Contact forces on a line: energy bounds for AAB, AAAB, AAAAB and AAAAAB with masses 3 : 2

Particles on a continuous line, at zero total momentum, have H = Σpᵢ²/2mᵢ − Σgᵢⱼ δ(xᵢ − xⱼ), with ħ = 1, masses m_A = 3 and m_B = 2, and couplings g_AA = 3 and g_AB = 1. Like particles are bosons. Bound the bottom E of the spectrum of AAB, AAAB, AAAAB and AAAAAB, and test its stability.

Bounds given as decimals are rounded outwards (lower ones down, upper ones up), and decimal values of ε down. Percentages come from the printed numbers.

Pairs. If the kinetic energy is shared out as Σaᵢⱼpᵢⱼ², with pᵢⱼ conjugate to xᵢ − xⱼ, each attractive pair contributes at least −g²/4a. With μ the reduced mass, the naive a = 1/[2μ(N − 1)], for N particles, drops the pairs' overall motion, and Hall and Post's a = (mᵢ + mⱼ)/(2μΣm) does not. Their optimized version also mixes spectators' momenta into each pᵢⱼ (particles are numbered alphabetically). Percentages are gaps to the best upper bound, relative to its size.
For AAB, the attractive pairs AA and AB get a = (1/6, 5/24) and E ≥ −27/2 + 2 × (−6/5) = −159/10 (75%), or a = (1/4, 25/96) and E ≥ −9 + 2 × (−24/25) = −273/25 (21%). With p₁₂ = (p₁ − p₂)/2 and p₁₃ = (p₁ − p₃)/2 + (1/3)p₂, the shares can be a = (0.32231, 0.19834), rounded down, and E ≥ −9.502 (4.9%).
For AAAB, the attractive pairs AA and AB get a = (1/9, 5/36) and E ≥ 3 × (−81/4) + 3 × (−9/5) = −1323/20 (106%), or a = (2/11, 25/132) and E ≥ 3 × (−99/8) + 3 × (−33/25) ≥ −41.09 (28%). With p₁₂ = (p₁ − p₂)/2 and p₁₄ = (p₁ − p₄)/2 + (1/3)(p₂ + p₃), the shares can be a = (0.2174, 0.1289), rounded down, and E ≥ −36.87 (15%).
For AAAAB, the attractive pairs AA and AB get a = (1/12, 5/48) and E ≥ 6 × (−27) + 4 × (−12/5) = −858/5 (124%), or a = (1/7, 25/168) and E ≥ 6 × (−63/4) + 4 × (−42/25) = −5061/50 (32%). With p₁₂ = (p₁ − p₂)/2 and p₁₅ = (p₁ − p₅)/2 + (1/3)(p₂ + p₃ + p₄), the shares can be a = (0.16402, 0.095238), rounded down, and E ≥ −92.81 (21%).
For AAAAAB, the attractive pairs AA and AB get a = (1/15, 1/12) and E ≥ 10 × (−135/4) + 5 × (−3) = −705/2 (136%), or a = (2/17, 25/204) and E ≥ 10 × (−153/8) + 5 × (−51/25) = −4029/20 (35%). With p₁₂ = (p₁ − p₂)/2 and p₁₆ = (p₁ − p₆)/2 + (1/3)(p₂ + p₃ + p₄ + p₅), the shares can be a = (0.13165, 0.075443), rounded down, and E ≥ −187.5 (26%).

Orderings. Cut space into the orderings of the particles, and split each contact's g into shares y and y′ for the two orderings that meet there. In one ordering, give the particles numbers u that step up by y from left to right. Completing the squares |∂ᵢΨ + 2mᵢuᵢΨ|², with Σmu shifted to 0, absorbs those shares and leaves the energy ε = −2[Σmu² − (Σmu)²/Σm], so E ≥ min ε. One choice is y = g/2. Another is Barta's, 2mᵢuᵢ = −∂ᵢ ln ψ for ψ = exp(−Σκᵢⱼ|xᵢ − xⱼ|) with κ = μg, and then ε is ψ's local energy. Mirror images are counted together.
For AAB, κ = 9/2 (AA) and 6/5 (AB).
ordering | ε for y = g/2 | 2mu from ψ | its ε
AAB | −183/16 | −57/10, 33/10, 12/5 | −8.670
ABA | −3 | −57/10, 0, 57/10 | −10.830
Halving is limited by AAB, where u = (0, 3/2, 2) and E ≥ −2[59/4 − (17/2)²/8] = −183/16 (26%). Barta's choice is limited by ABA, and gives E ≥ −10.830 (20%).
For AAAB, κ = 9/2 (AA) and 6/5 (AB).
ordering | ε for y = g/2 | 2mu from ψ | its ε
AAAB | −441/11 | −51/5, −6/5, 39/5, 18/5 | −774/25
AABA | −225/11 | −51/5, −6/5, 6/5, 51/5 | −882/25
Halving is limited by AAAB, where u = (0, 3/2, 3, 7/2) and E ≥ −2[233/4 − (41/2)²/11] = −441/11 (25%). Barta's choice is limited by AABA, and gives E ≥ −882/25 (9.8%).
For AAAAB, κ = 9/2 (AA) and 6/5 (AB).
ordering | ε for y = g/2 | 2mu from ψ | its ε
AAAAB | −654/7 | −147/10, −57/10, 33/10, 123/10, 24/5 | −3711/50
AAABA | −1725/28 | −147/10, −57/10, 33/10, 12/5, 147/10 | −807/10
AABAA | −51 | −147/10, −57/10, 0, 57/10, 147/10 | −4143/50
Halving is limited by AAAAB, where u = (0, 3/2, 3, 9/2, 5) and E ≥ −2[289/2 − 37²/14] = −654/7 (22%). Barta's choice is limited by AABAA, and gives E ≥ −4143/50 (8.2%).
For AAAAAB, κ = 9/2 (AA) and 6/5 (AB).
ordering | ε for y = g/2 | 2mu from ψ | its ε
AAAAAB | −3030/17 | −96/5, −51/5, −6/5, 39/5, 84/5, 6 | −726/5
AAAABA | −2274/17 | −96/5, −51/5, −6/5, 39/5, 18/5, 96/5 | −3846/25
AAABAA | −1896/17 | −96/5, −51/5, −6/5, 6/5, 51/5, 96/5 | −3954/25
Halving is limited by AAAAAB, where u = (0, 3/2, 3, 9/2, 6, 13/2) and E ≥ −2[287 − 58²/17] = −3030/17 (19%). Barta's choice is limited by AAABAA, and gives E ≥ −3954/25 (6.0%).

Best shares. Maximizing min ε, with y + y′ ≥ g at each contact, is a convex problem, whose solution is rounded here. The last column compares its multipliers with the orderings' probabilities in the best one-term trial state shown below, each rounded so that they add up to 1. For AAB:
ordering | y | ε | probability
AAB | 1.5, 0.13 | −9.074 | 0.798 / 0.814
ABA | 0.87, 0.87 | −9.083 | 0.202 / 0.186
So E ≥ −9.083, and with six decimals in y, E ≥ −9.076 (0.15%, 0.05 s).
For AAAB:
ordering | y | ε | probability
AAAB | 1.5, 1.5, −0.242 | −32.18 | 0.698 / 0.739
AABA | 1.5, 0.5, 1.242 | −32.17 | 0.302 / 0.261
So E ≥ −32.18, and with six decimals in y, E ≥ −32.176 (0.10%, 0.01 s).
For AAAAB:
ordering | y | ε | probability
AAAAB | 1.5, 1.5, 1.5, −0.616 | −76.66 | 0.634 / 0.683
AAABA | 1.5, 1.5, 0.128, 1.616 | −76.65 | 0.256 / 0.223
AABAA | 1.5, 0.872, 0.872, 1.5 | −76.65 | 0.110 / 0.094
So E ≥ −76.66, and with six decimals in y, E ≥ −76.651 (0.067%, 0.02 s).
For AAAAAB:
ordering | y | ε | probability
AAAAAB | 1.5, 1.5, 1.5, 1.5, −0.991 | −149.3 | 0.589 / 0.606
AAAABA | 1.5, 1.5, 1.5, −0.245, 1.991 | −149.3 | 0.228 / 0.220
AAABAA | 1.5, 1.5, 0.5, 1.245, 1.5 | −149.3 | 0.183 / 0.174
So E ≥ −149.3, and with six decimals in y, E ≥ −149.251 (0.048%, 0.02 s).

Upper bounds. The state exp(−Σ c × gap between neighbours) is continuous if each rate c depends only on the two groups that the gap separates, and an ordering then has weight Π1/c, as does its mirror image.
For AAB, ψ has c = 57/10 (A|AB) and 12/5 (B|AA), and the weighted mean of its unrounded ε gives E ≤ −9.045. Rates (5.7, 2.6) give −9.057, and a sum of six such terms gives −9.062 (0.2 s).
For AAAB, ψ has c = 51/5 (A|AAB), 18/5 (B|AAA) and 57/5 (AA|AB), and the weighted mean of its ε gives E ≤ −738/23. A sum of six such terms gives −32.143 (0.7 s).
For AAAAB, ψ has c = 147/10 (A|AAAB), 24/5 (B|AAAA), 102/5 (AA|AAB) and 171/10 (AB|AAA), and the weighted mean of its ε gives E ≤ −76.47. A sum of six such terms gives −76.600 (1.1 s).
For AAAAAB, ψ has c = 96/5 (A|AAAAB), 6 (B|AAAAA), 147/5 (AA|AAAB), 114/5 (AB|AAAA) and 153/5 (AAA|AAB), and the weighted mean of its ε gives E ≤ −3426/23. Rates (19, 6.9, 29, 23, 31) give −149.022, and a sum of six such terms gives −149.179 (1.6 s).

Result. The same method bounds the fragments, whose energies are the break-up thresholds. For AAB, −9.076 ≤ E ≤ −9.062. The thresholds obey E(AA) ≥ −27/4 and E(AB) ≥ −3/5, so AAB is stable by at least 2.3. For AAAB, −32.176 ≤ E ≤ −32.143. The thresholds obey E(AAA) ≥ −27.000, E(AAB) ≥ −9.076 and E(AB) + E(AA) ≥ −7.350, so AAAB is stable by at least 5.1. For AAAAB, −76.651 ≤ E ≤ −76.600. The thresholds obey E(AAAA) ≥ −67.500, E(AAAB) ≥ −32.176, E(AAA) + E(AB) ≥ −27.600 and E(AAB) + E(AA) ≥ −15.826, so AAAAB is stable by at least 9.1. For AAAAAB, −149.251 ≤ E ≤ −149.179. The thresholds obey E(AAAAA) ≥ −135.000, E(AAAAB) ≥ −76.651, E(AAAA) + E(AB) ≥ −68.100 and E(AAAB) + E(AA) ≥ −38.926, and the rest are no lower than the last, so AAAAAB is stable by at least 14.